Exactly solvable pieces for the SU(3) Heisenberg model on the three-dimensional Lieb lattice

SU(3) spins, each with three colours, sit on the infinite three-dimensional Lieb lattice (a simple cubic lattice with an extra site on every bond). Its 3D cell has four sites (A, B1 to B3), and B1(0,1,0) is B1 shifted by (0,1,0) cells. Each cell's six bonds are equivalent, with J = 1: A–B1, A–B1(0,1,0), A–B2, A–B2(0,0,1), A–B3, A–B3(−1,0,0).
H = Σ J Pᵢⱼ counts each bond once, and Pᵢⱼ swaps two sites' colours. Bound the ground-state energy per site, e.

Decimal bounds are rounded outwards (lower ones down, upper ones up). Gaps and percentages come from the printed numbers.

Let p be the mean of ⟨P⟩ over the bonds. There are 3/2 bonds per site, so e = (3/2)p. An operator inequality on a small piece, averaged over its symmetry copies, constrains p in any state. Minimizing e under such constraints gives a lower bound. A piece's sites are numbered as listed. The sum C of all swaps within a set equals Σ (column − row) over the boxes of its Young diagram, which has at most three rows, and subsets' diagrams combine by the Littlewood–Richardson rule. Diagrams are given by row lengths, in the order of the C terms.

Single bonds allow −1 ≤ p ≤ 1, so e ≥ −3/2, with the optimum p = −1.

Stars.
(a) On the six-arm star {A, B1, B2, B3, B1(0,1,0), B2(0,0,1), B3(−1,0,0)}, P₁₂+P₁₃+P₁₄+P₁₅+P₁₆+P₁₇ = C(1…7) − C(2…7) has minimum −2, at [3,3,1] [3,3] (C = 1, 3), [4,2,1] [4,2] (C = 3, 5) and [5,1,1] [5,1] (C = 7, 9), and next −1. Its six bonds give 6p ≥ −2, which the last optimum's −6 violates.
By (a), e = (1/4)(6p) ≥ −1/2, now at p = −1/3.

Trial states give upper bounds.
A group of n sites, antisymmetrized in n colours, has P = −1 inside. Between groups of n and m sites with s colours in common, ⟨P⟩ = s/(nm).
Colour {A, B2} with 1,2, {B1} with 3, {B3} with 3, {A(0,0,1), B2(0,0,1)} with 1,3, {B1(0,0,1)} with 2 and {B3(0,0,1)} with 2, and repeat by (1,0,0), (0,1,0) and (0,0,2). Then p = (2 × (−1) + 8 × 0 + 2 × 1/4)/12 = −1/8, so e ≤ −3/16 = −0.1875.
Colour {A, B1, B3(−1,0,0)} with 1,2,3 and {B2} with 1, and repeat in every cell. Then p = (2 × (−1) + 4 × 1/3)/6 = −1/9, so e ≤ −1/6 < −0.1666.
Random colours have e = 1/2, and the first state gains 11/16 on that.

Each row keeps the pieces above it, except in the last column. Gaps run from the exact fractions above to the −3/16 of the first state, relative to that gain.
pieces added | inequalities kept for these pieces (the strongest for each left side) | e ≥ | gap | e ≥ from these and single bonds
single bonds | 2 | −1.5000 | 191% | −1.5000
stars | 1 | −0.5000 | 45% | −0.5000

So −0.5000 ≤ e ≤ −0.1875.

With unweighted pieces alone, the bound depends on the number of colours as follows:
colours | inequalities that decide | e ≥
2 | 6p ≥ −1 (six-arm star) | −1/4
3 | 6p ≥ −2 (six-arm star) | −1/2
4 | 6p ≥ −3 (six-arm star) | −3/4
5 | 6p ≥ −4 (six-arm star) | −1
6 | 6p ≥ −5 (six-arm star) | −5/4
8 | p ≥ −1 (bond) | −3/2